Energy bounds for the spin-½ Heisenberg–XX chain with bonds from the substitution A → AB, B → AAAA

An infinite chain has spins Sₙ of length ½ (ħ = 1). A bond of type A adds 0.75 Sₙ·Sₙ₊₁ to H, and one of type B adds SˣₙSˣₙ₊₁ + SʸₙSʸₙ₊₁. The letters are those of the infinite word that A → AB, B → AAAA generates. Bound the ground-state energy per site, e.

Bounds are rounded outwards (lower ones down, upper ones up). Gaps come from the printed bounds.

The word begins ABAAAAABABABABABAAAAABAA. The letter counts transform by [[1, 4], [1, 0]], with leading eigenvalue (1 + √17)/2, so A and B have frequencies (7 − √17)/4 and (−3 + √17)/4. Counting longer words in the substituted ones gives theirs likewise. Share each term equally among the windows of three spins that hold it. H is the sum of the windows' operators, so e is at least the mean of their lowest levels.

bonds | frequency | operator | lowest level
AA | (5 − √17)/2 | 0.375 S₁·S₂ + 0.375 S₂·S₃ | −0.375
AB | (−3 + √17)/4 | 0.375 S₁·S₂ + 0.5 (Sˣ₂Sˣ₃ + Sʸ₂Sʸ₃) | −(1 + 4√7)/32 ≈ −0.3620
BA | (−3 + √17)/4 | 0.5 (Sˣ₁Sˣ₂ + Sʸ₁Sʸ₂) + 0.375 S₂·S₃ | −(1 + 4√7)/32 ≈ −0.3620

So e ≥ −0.3677.

On five spins equal shares give −0.3546. Shares may depend on the word, if they still add up along the chain. These optimized and rounded ones do better:

bonds | frequency | operator | lowest level
AAAA | (5 − √17)/4 | 0.12 S₁·S₂ + 0.26 S₂·S₃ + 0.24 S₃·S₄ + 0.13 S₄·S₅ | −0.3511
AAAB | (5 − √17)/8 | 0.12 S₁·S₂ + 0.26 S₂·S₃ + 0.28 S₃·S₄ + 0.2 (Sˣ₄Sˣ₅ + Sʸ₄Sʸ₅) | −0.3728
AABA | (5 − √17)/8 | 0.12 S₁·S₂ + 0.24 S₂·S₃ + 0.3 (Sˣ₃Sˣ₄ + Sʸ₃Sʸ₄) + 0.11 S₄·S₅ | −0.3177
ABAA | (5 − √17)/8 | 0.1 S₁·S₂ + 0.3 (Sˣ₂Sˣ₃ + Sʸ₂Sʸ₃) + 0.24 S₃·S₄ + 0.11 S₄·S₅ | −0.3084
ABAB | (−11 + 3√17)/8 | 0.1 S₁·S₂ + 0.32 (Sˣ₂Sˣ₃ + Sʸ₂Sʸ₃) + 0.26 S₃·S₄ + 0.18 (Sˣ₄Sˣ₅ + Sʸ₄Sʸ₅) | −0.3321
BAAA | (5 − √17)/8 | 0.2 (Sˣ₁Sˣ₂ + Sʸ₁Sʸ₂) + 0.28 S₂·S₃ + 0.26 S₃·S₄ + 0.13 S₄·S₅ | −0.3777
BABA | (−11 + 3√17)/8 | 0.18 (Sˣ₁Sˣ₂ + Sʸ₁Sʸ₂) + 0.28 S₂·S₃ + 0.32 (Sˣ₃Sˣ₄ + Sʸ₃Sʸ₄) + 0.11 S₄·S₅ | −0.3484

So e ≥ −0.3444.

From above, cut the chain into blocks in symmetrized ground states, so that cut bonds average to zero. For example, open blocks have ground energies −0.563 for A, −0.500 for B, −1.212 for AAA, −1.158 for AAB, −1.208 for ABA and −1.110 for BAB. Optimized cuts give e ≤ −0.281 for blocks of up to 2 spins, −0.302 for 4, −0.310 for 6, −0.315 for 8, −0.317 for 10, −0.319 for 12 and −0.320 for 14. With up to six, the main blocks are ABABA (34% of the spins), AAAAA (24%) and ABAAA (21%). After 7 substitutions A and B become blocks of 622 and 984 spins that tile the chain with the frequencies of A and B. On them, matrix-product states of bond dimension 16 have energies of at most −204.29 and −323.47, so the mean energy over the mean length gives e ≤ −0.328.

In the optimized lower bounds below, each window may pass to the next any operator on their common spins, which can beat the shares printed above. A gap is the distance to −0.328, as a fraction of |e| ≈ 0.328.

spins | words | equal shares | gap | optimized | gap | time
3 | 3 | −0.3677 | 12% | −0.3677 | 12% | 0.1 s
4 | 5 | −0.394 | 20% | −0.367 | 12% | 0.4 s
5 | 7 | −0.3546 | 8.1% | −0.344 | 4.9% | 0.8 s
6 | 10 | −0.366 | 12% | −0.344 | 4.9% | 2 s

Hence −0.344 ≤ e ≤ −0.328. The lower bound comes from the optimized windows of five spins in this table, by a separate certificate that is not printed.